Ground-state energy of soft matter in 3 dimensions with the dome-shaped repulsion max(0, 1 − (r/3)²)³

Identical classical particles lie in 3 dimensions at mean density 1, with the pair energy v(r) = max(0, 1 − (r/3)²)³. They may coincide. Bound e₀, the infimum of the energy per particle e over all periodic configurations, with any cell and any number of particles in it.

Bounds are rounded outwards (lower ones down, upper ones up). Unless stated otherwise, gaps come from the printed bounds.

Poisson summation gives, for any smooth and rapidly falling radial h,
e = [ĥ(0) − h(0)]/2 + ½ Σ n (v − h)(r) + ½ Σ m ĥ(k),
where n is the mean number of partners at distance r, m ≥ 0 is the Bragg intensity at |k| > 0 (1 for each reciprocal vector of a lattice), and transforms use exp(−2πik·x). The first term is Cohn and Kumar's bound if h ≤ v and ĥ ≥ 0. Numerically v̂(0) = 17.234, and v̂ dips to −0.21 at k = 0.50, so h = v isn't allowed. The bcc crystal has its first Bragg shell at 1.122, and putting that at the dip would take (1.122/0.50)³ = 11 particles per site.

The best trial crystal from a wider scan, and four of its rivals, with each pair on a site costing v(0) = 1. Both v and e use the unrounded r, and e covers all shells, with the tail bounded.
crystal | per site | first three r (n) on other sites | v(r) | e, at most
fcc | 12 | 2.57 (144), 3.634 (72), 4.451 (288) | 0.0189, 0, 0 | 6.859
ideal hcp | 12 | 2.57 (144), 3.634 (72), 4.196 (24) | 0.0189, 0, 0 | 6.859
bcc | 11 | 2.427 (88), 2.802 (66), 3.963 (132) | 0.0413, 0.00208, 0 | 6.887
bcc | 12 | 2.498 (96), 2.884 (72), 4.079 (144) | 0.0288, 0.000431, 0 | 6.900
fcc | 13 | 2.639 (156), 3.733 (78), 4.571 (312) | 0.0115, 0, 0 | 6.901

A certificate of degree 3. With x = 0.2πr² and y = πk²/0.2, the transform takes x, x², x³ times e⁻ˣ to 1.5 − y, 3.75 − 5y + y², 13.125 − 26.25y + 10.5y² − y³ times 0.2^(−3/2) e⁻ʸ. So
h = (0.999 + 0.116x + 0.203x² − 0.0536x³) e⁻ˣ has
ĥ = 0.2^(−3/2) (1.23075 + 0.276y − 0.3598y² + 0.0536y³) e⁻ʸ.
Interval arithmetic proves h ≤ v and ĥ ≥ 0. It's nearly tight at r = 0 (v = 1.000, h = 0.9990), r = 2.65 (v = 0.01061, h = 0.01041) and k = 0.51 (ĥ = 0.0015). With ĥ(0) = 13.760 it gives e₀ ≥ 6.38.

Higher degrees, verified in the same way, with the best of five widths. Gaps are relative to the correlation energy, 1.758, by which the upper bound undercuts the 8.617 of uncorrelated particles. The shells (uncertified) are the first with a weight over 0.001 in the relaxed optimum, the cheapest n, m ≥ 0 that obey Poisson's formula to that degree. No configuration need have them.
degree | x/πr² | r (n) | k (m) | lower bound | gap | seconds (for that width)
3 | 0.2 | 0 (11), 2.65 (176) | 0.506 (14.7) | 6.414 | 25% | 0.04
7 | 0.2 | 0 (11), 2.616 (162), 4.395 (407) | 0.5 (13.5), 0.839 (33.8) | 6.597 | 15% | 0.05
15 | 0.2 | 0 (11), 2.612 (160), 4.283 (302) | 0.499 (13.4), 0.819 (25.3) | 6.618 | 14% | 0.07
27 | 0.3 | 0 (11), 2.612 (160), 4.279 (298) | 0.499 (13.4), 0.818 (24.9) | 6.618 | 14% | 0.1
Degree 41 gave no better verified bound. So 6.618 ≤ e₀ ≤ 6.859.

The gap, from unrounded values, shell by shell in the best trial state:
shell | n or m | share of gap
r = 0 | 11 | under 0.1%
r = 2.57 | 144 | 3.9%
r = 3.634 | 72 | 36.2%
k = 0.477 | 8 | 20.9%
k = 0.55 | 6 | 32.6%
k = 0.778 | 12 | 2.8%
Farther shells supply 3.6%.

The last h also proves e₀ ≥ 7.118ρ − 0.5 at every density ρ. If no two particles are closer than r₀, h ≤ v is only needed beyond it, and degree 41 gives e ≥ 6.627 for r₀ = 0.1, e ≥ 6.676 for r₀ = 0.2 and e ≥ 6.889 for r₀ = 0.3. So no configuration that keeps all particles 0.3 apart can reach e₀.